Building the Kantorovich potential of three electrons on 9 sites of a simple cubic lattice

A finite lattice model has three electrons, at most one per site. The sites are A (0,1,0), B (0,0,1), C (1,0,1), D (0,1,1), E (1,1,1), F (2,1,1), G (2,2,1), H (1,0,2), J (2,1,2). The Coulomb pair energy 36/r is rounded to w = 36, 25, 21, 18, 16, 15, 13 at squared distances r² = 1, 2, 3, 4, 5, 6, 8. The mean occupations are ρ = A 0.25, B 0.35, C 0.75, D 0.3, E 0.35, F 0.25, G 0.15, H 0.35, J 0.25. A plan is a mixture of configurations (lists of occupied sites) with these means, and V is the least mean repulsion of any plan. No quantum state with these occupations has less.

The pair energies are
   B  C  D  E  F  G  H  J
A 25 21 36 25 16 15 15 13
B    36 36 25 16 13 25 15
C       25 36 25 16 36 21
D          36 18 16 21 16
E             36 25 25 25
F                36 21 36
G                   15 25
H                      25

Given any potential u on the sites, call a configuration's repulsion minus its sum of u its net energy. If c is the lowest of the 84 net energies, averaging gives V ≥ c + Σ u_i ρ_i. Start from the Hartree potential Σ_{j≠i} w_ij ρ_j, rounded: u = A 59, B 71, C 64, D 71, E 81, F 68, G 54, H 68, J 59. The lowest is DFH, with c = 60 − 71 − 68 − 68 = −147, so V ≥ −147 + 200.9 = 53.9.

If every lowest configuration has at most k electrons in a set S, but ρ(S) > k, raising u on S by δ gains δ(ρ(S) − k), until a fuller configuration ties. Each step scans many sets for an S with a large gain. It lists the configurations that are lowest, then one that ties with them soonest and its present net energy.
1. S = C has ρ = 0.75 but gets none from DFH. CDF has 1 there, at 68 − 64 − 71 − 68 = −135, so δ = 12. Now u = (59, 71, 76, 71, 81, 68, 54, 68, 59), c = −147, V ≥ 62.9.
2. S = ACGHJ has ρ = 1.75 but gets 1 from CDF, DFH. CDG has 2 there, at 57 − 76 − 71 − 54 = −144, so δ = 3. Now u = (62, 71, 79, 71, 81, 68, 57, 71, 62), c = −150, V ≥ 65.15.
3. S = CE has ρ = 1.1 but gets at most 1 from CDF, CDG, CDJ, DFH. ACE has 2 there, at 82 − 62 − 79 − 81 = −140, so δ = 10. Now u = (62, 71, 89, 71, 91, 68, 57, 71, 62), c = −160, V ≥ 66.15.
4. S = BCH has ρ = 1.45 but gets 1 from ACE, CDF, CDG, CDJ, CEG, CEJ. BEH has 2 there, at 75 − 71 − 91 − 71 = −158, so δ = 2. Now u = (62, 73, 91, 71, 91, 68, 57, 73, 62), c = −162, V ≥ 67.05.
5. S = ABCFGHJ has ρ = 2.35 but gets 2 from ACE, BEH, CDF, CDG, CDJ, CEG, CEJ. ACJ has 3 there, at 55 − 62 − 91 − 62 = −160, so δ = 2. Now u = (64, 75, 93, 71, 91, 70, 59, 75, 64), c = −166, V ≥ 67.75.
6. S = BC has ρ = 1.1 but gets 1 from ACE, ACJ, BEH, CDF, CDG, CDJ, CEG, CEJ. BCE has 2 there, at 97 − 75 − 93 − 91 = −162, so δ = 4. Now u = (64, 79, 97, 71, 91, 70, 59, 75, 64), c = −170, V ≥ 68.15.
7. S = CH has ρ = 1.1 but gets 1 from ACE, ACJ, BCE, BCG, BEH, CDF, CDG, CDJ, CEG, CEJ. CEH has 2 there, at 97 − 97 − 91 − 75 = −166, so δ = 4. Now u = (64, 79, 101, 71, 91, 70, 59, 79, 64), c = −174, V ≥ 68.55.

The lowest configurations can now be mixed into ρ, and such a plan attains the bound:
probability | configuration | repulsion | sum of u
0.25 | ACJ | 21 + 13 + 21 = 55 | 229
0.25 | BEH | 25 + 25 + 25 = 75 | 249
0.25 | CDF | 25 + 25 + 18 = 68 | 242
0.1 | BCG | 36 + 13 + 16 = 65 | 239
0.1 | CEH | 36 + 36 + 25 = 97 | 271
0.05 | CDG | 25 + 16 + 16 = 57 | 231
Hence V = 0.25·55 + 0.25·75 + 0.25·68 + 0.1·65 + 0.1·97 + 0.05·57 = 68.55, which is 32.17 below the mean field, Σ_{i<j} w_ij ρ_i ρ_j ≈ 100.72. Relative to that 32.17, the gap was 46% initially, 11% after step 2, 4.7% after step 4 and 1.2% after step 6.

An error in the potential leaves the bound valid, at this price:
change | a lowest configuration | change in c | change in Σ u_i ρ_i | loss
u_C + 5 | ACE | −5 | 3.75 | 1.25
u_C − 5 | BEH | 0 | −3.75 | 3.75
u_E + 5 | ACE | −5 | 1.75 | 3.25
u_E − 5 | ACJ | 0 | −1.75 | 1.75
u_D + 5 | CDF | −5 | 1.5 | 3.5
u_D − 5 | ACE | 0 | −1.5 | 1.5
u_F + 5 | CDF | −5 | 1.25 | 3.75
u_F − 5 | ACE | 0 | −1.25 | 1.25